Bazley's bounds for two particles on a sphere, with softened dipolar repulsion

Two spin-½ fermions on the surface of a sphere in ℝ³ have H = −½(∇₁² + ∇₂²) + V, with V = 10/(1 + r³) along the chord r, for unit radius. E is the lowest level of symmetry ³D°, whose states are functions of r times (x₁y₂ − x₂y₁)(z₁ + z₂) + (x₁z₂ − x₂z₁)(y₁ + y₂).

Bounds are rounded outwards (lower ones down, upper ones up). Gaps come from the printed numbers.

Write the state as f(r) times the free state with orbital momenta 1 and 2. On f, H = 4 + K + V, and means ⟨…⟩ have the weight r³(4 − r²)² on [0, 2]. Here Krᵏ = ¼k(k + 8) rᵏ − k(k + 2) rᵏ⁻², so Kr² = −8 + 5r² and Kr⁴ = −24r² + 12r⁴. ⟨Krᵏ⟩ = 0 and ⟨r⟩ = 128/105 give ⟨r²⟩ = 8/5, ⟨r³⟩ = 512/231, ⟨r⁴⟩ = 16/5, ⟨r⁵⟩ = 2048/429, ⟨r⁶⟩ = 256/35, ⟨r⁷⟩ = 8192/715, ⟨r⁸⟩ = 128/7, ⟨r⁹⟩ = 32768/1105 and ⟨r¹¹⟩ = 131072/1615.

K has eigenfunctions f₀ = 1, f₁ = 1 − (5/8)r² and f₂ = 1 − (3/2)r² + (7/16)r⁴, at 0, 5 and 12, and ⟨f₁²⟩ = ⟨1 − (5/4)r² + (25/64)r⁴⟩ = 1 − 2 + 5/4 = 1/4 and ⟨f₂²⟩ = ⟨1 − 3r² + (25/8)r⁴ − (21/16)r⁶ + (49/256)r⁸⟩ = 1 − 24/5 + 10 − 48/5 + 7/2 = 1/10. If P projects on the first n, Schwarz's inequality gives Bazley's V ≥ P(PV⁻¹P)⁻¹P. K plus this smaller operator is an n × n matrix with all other levels untouched, so its levels are lower bounds. V⁻¹ = (1 + r³)/10 needs
⟨f₀|1 + r³|f₀⟩ = ⟨1 + r³⟩ = 1 + 512/231 = 743/231
⟨f₀|1 + r³|f₁⟩ = ⟨1 − (5/8)r² + r³ − (5/8)r⁵⟩ = 1 − 1 + 512/231 − 1280/429 = −768/1001
⟨f₁|1 + r³|f₁⟩ = ⟨1 − (5/4)r² + r³ + (25/64)r⁴ − (5/4)r⁵ + (25/64)r⁷⟩ = 11707/12012
⟨f₀|1 + r³|f₂⟩ = ⟨1 − (3/2)r² + r³ + (7/16)r⁴ − (3/2)r⁵ + (7/16)r⁷⟩ = 1024/15015
⟨f₁|1 + r³|f₂⟩ = ⟨1 − (17/8)r² + r³ + (11/8)r⁴ − (17/8)r⁵ − (35/128)r⁶ + (11/8)r⁷ − (35/128)r⁹⟩ = −24064/85085
⟨f₂|1 + r³|f₂⟩ = ⟨1 − 3r² + r³ + (25/8)r⁴ − 3r⁵ − (21/16)r⁶ + (25/8)r⁷ + (49/256)r⁸ − (21/16)r⁹ + (49/256)r¹¹⟩ = 3996913/9699690.
Normalized, V⁻¹ ≈ [[0.3216, −0.1534, 0.02157], [−0.1534, 0.3898, −0.1789], [0.02157, −0.1789, 0.4121]], which is inverted before rounding.
n = 1 gives the level 10/(743/231) ≈ 3.109 < 5, so E − 4 ≥ 3.109.
For n = 2, inverting and adding K gives [[3.828, 1.507], [1.507, 8.158]], with lowest eigenvalue 5.993 − √(2.165² + 1.507²) ≈ 3.355 < 12, so E − 4 ≥ 3.355.
For n = 3, inverting and adding K gives [[3.9367, 1.8169, 0.5826], [1.8169, 9.0416, 1.6593], [0.5826, 1.6593, 15.1166]], with lowest eigenvalue 3.356 < 21, so E − 4 ≥ 3.355.

Rayleigh–Ritz in the same functions gives upper bounds. Here are the bounds on E − 4, with gaps relative to V's shift of this level, about 3.36.
n | lower | upper | gap
1 | 3.109 | 3.947 | 25%
2 | 3.3551 | 3.3569 | 0.054%
4 | 3.35627 | 3.35667 | 0.012%
8 | 3.35661201 | 3.35661222 | 6.3×10⁻⁶%
16 | 3.35661220898 | 3.35661220918 | 6.0×10⁻⁹%
Altogether 7.35661220898 ≤ E ≤ 7.35661220918.